Effective mass along ∇y from the ground state's density, in a monoclinic lattice with space group P2₁

In the infinite continuum, H = −∇² + (∇²√ρ)/√ρ has ground state √ρ, where

ρ = 1 − 0.2 C₁ − 0.4 C₂ − 0.2 C₃ − 0.15 C₄
C₁ = cos x
C₂ = sin x sin y
C₃ = sin x cos y
C₄ = sin y sin z

The coordinates are the phases of the reciprocal basis vectors, in which ∇² = ∂x² + 0.5∂x∂z + 0.75∂y² + 2∂z². For small k along ∇y the lowest band is φ|k|². Bound φ = m/m*, which is also a mean-field condensate's superfluid fraction at this density.

Bounds are rounded outwards (lower ones down, upper ones up). Percentages come from the printed numbers.

For periodic u, the state √ρ exp(iκ(y + u)) has energy κ²J, where J = ⟨ρ|∇(y + u)|²⟩ is a mean over the cell. The best u is exact to order κ², so φ = min J/0.75. Subdividing the cell proves 0.37 ≤ ρ ≤ 1.63, so φ ≥ 0.37. By Cauchy–Schwarz, any conserved current also gives a lower bound. A uniform one gives φ ≥ 1/⟨1/ρ⟩ ≥ 0.91, and straight streamlines (Leggett) the mean of each line's harmonic mean, φ ≥ 0.94. At fixed y, ρ averages to 1, so no u(y) improves on φ ≤ 1.

Any u has a residual r = ∇·ρ∇(y + u), and correcting it would lower J by exactly ⟨r (−∇·ρ∇)⁻¹ r⟩. Replacing ρ there by its extremes puts the minimum between J − R/0.37 and J − R/1.63, where R = ⟨r (−∇²)⁻¹ r⟩. These 19 waves are needed, with −∇²f = tf:

wave | t | mean square
f₁ = sin x sin y | 1.75 | 1/4
f₂ = sin x cos y | 1.75 | 1/4
f₃ = cos y sin z | 2.75 | 1/4
f₄ = cos(x − z) | 2.5 | 1/2
f₅ = cos 2y | 3 | 1/2
f₆ = sin 2y | 3 | 1/2
f₇ = sin(x − z) cos y | 3.25 | 1/4
f₈ = cos(x + z) | 3.5 | 1/2
f₉ = cos 2x | 4 | 1/2
f₁₀ = sin(x + z) cos y | 4.25 | 1/4
f₁₁ = sin 2x sin y | 4.75 | 1/4
f₁₂ = sin 2x cos y | 4.75 | 1/4
f₁₃ = cos(x − z) cos 2y | 5.5 | 1/4
f₁₄ = cos(x − z) sin 2y | 5.5 | 1/4
f₁₅ = cos(x + z) cos 2y | 6.5 | 1/4
f₁₆ = cos(x + z) sin 2y | 6.5 | 1/4
f₁₇ = cos 2x cos 2y | 7 | 1/4
f₁₈ = cos 2x sin 2y | 7 | 1/4
f₁₉ = sin 2y cos 2z | 11 | 1/4

∇y·∇C₁ = 0, ∇y·∇C₂ = 0.75 f₂, ∇y·∇C₃ = −0.75 f₁ and ∇y·∇C₄ = 0.75 f₃. So u = 0 has r = 0.15 f₁ − 0.3 f₂ − 0.1125 f₃ and R = 0.15²×(1/4)/1.75 + 0.3²×(1/4)/1.75 + 0.1125²×(1/4)/2.75 ≈ 0.017222, giving 0.937 ≤ φ ≤ 0.986, which gains nothing from below. Next vary u in f₁, f₂ and f₃.

−∇·(C₁∇f₁) = (11/8) f₁₁
−∇·(C₂∇f₁) = −(3/8) f₅ − (1/2) f₉ + (7/8) f₁₇
−∇·(C₃∇f₁) = (3/8) f₆ − (7/8) f₁₈
−∇·(C₄∇f₁) = (3/16) f₄ − (5/16) f₈ − (9/16) f₁₃ + (11/16) f₁₅
−∇·(C₁∇f₂) = (11/8) f₁₂
−∇·(C₂∇f₂) = (3/8) f₆ − (7/8) f₁₈
−∇·(C₃∇f₂) = (3/8) f₅ − (1/2) f₉ − (7/8) f₁₇
−∇·(C₄∇f₂) = (9/16) f₁₄ − (11/16) f₁₆
−∇·(C₁∇f₃) = −(5/4) f₇ + (3/2) f₁₀
−∇·(C₂∇f₃) = (13/16) f₁₄ − (15/16) f₁₆
−∇·(C₃∇f₃) = (7/16) f₄ − (9/16) f₈ + (13/16) f₁₃ − (15/16) f₁₅
−∇·(C₄∇f₃) = (3/8) f₆ − (11/8) f₁₉

With coefficients c₁, c₂ and c₃, J = 0.75 − 0.075 c₁ + 0.15 c₂ + 0.05625 c₃ + 0.4375 c₁² + 0.4375 c₂² + 0.6875 c₃². Near its minimum, u = 0.09 f₁ − 0.17 f₂ − 0.04 f₃ has J ≈ 0.73279 and
r = −0.0075 f₁ − 0.0025 f₂ − 0.0025 f₃ − 0.00096875 f₄ − 0.02625 f₅ − 0.021 f₆ + 0.01 f₇ + 0.00028125 f₈ − 0.001 f₉ − 0.012 f₁₀ + 0.02475 f₁₁ − 0.04675 f₁₂ − 0.01409375 f₁₃ − 0.02734375 f₁₄ + 0.01678125 f₁₅ + 0.03253125 f₁₆ + 0.06125 f₁₇ + 0.04375 f₁₈ + 0.00825 f₁₉.
Then R ≈ 0.000660 (its largest parts being 20% from f₁₇, 17% from f₁₂ and 17% from f₅), so 0.9746 ≤ φ ≤ 0.9766. The best u has the symmetry of ∇y·∇ρ, and all such waves up to a cutoff give:

symmetrized waves in u | J/0.75 ≤ | φ ≥ | φ ≤ | width/(1 − φ) | time
7 with t ≤ 2.75 | 0.9771 | 0.9746 | 0.9766 | 8.4% | 5 ms
17 with t ≤ 4.25 | 0.9768 | 0.9750 | 0.9764 | 5.9% | 1 ms
39 with t ≤ 8 | 0.976110 | 0.976019 | 0.976090 | 0.30% | 1 ms
88 with t ≤ 13.75 | 0.976078 | 0.976059 | 0.976074 | 0.063% | 1 ms
200 with t ≤ 23 | 0.97606980 | 0.97606910 | 0.97606965 | 0.0023% | 7 ms

So 1.02451705 ≤ m*/m ≤ 1.02451763. Second order in ρ − 1 gives 1 − 0.017222/0.75, which is provably too high, by about 4.0% of 1 − φ. Along ∇x, φ lies in [0.9489, 0.9490], so that direction is heavier. Along ∇z, φ lies in [0.9940, 0.9941], so that direction is lighter.

Changing the modulation gives:

ρ | second order | certified φ
1 − 0.1 C₁ − 0.2 C₂ − 0.1 C₃ − 0.075 C₄ | 0.9943 | [0.9942, 0.9943]
1 − 0.4 C₂ − 0.2 C₃ − 0.15 C₄ | 0.9770 | [0.9763, 0.9764]
1 − 0.2 C₁ − 0.2 C₃ − 0.15 C₄ | 0.9942 | [0.9940, 0.9941]
1 − 0.2 C₁ − 0.4 C₂ − 0.15 C₄ | 0.9813 | [0.9806, 0.9807]
1 − 0.2 C₁ − 0.4 C₂ − 0.2 C₃ | 0.9786 | [0.9778, 0.9779]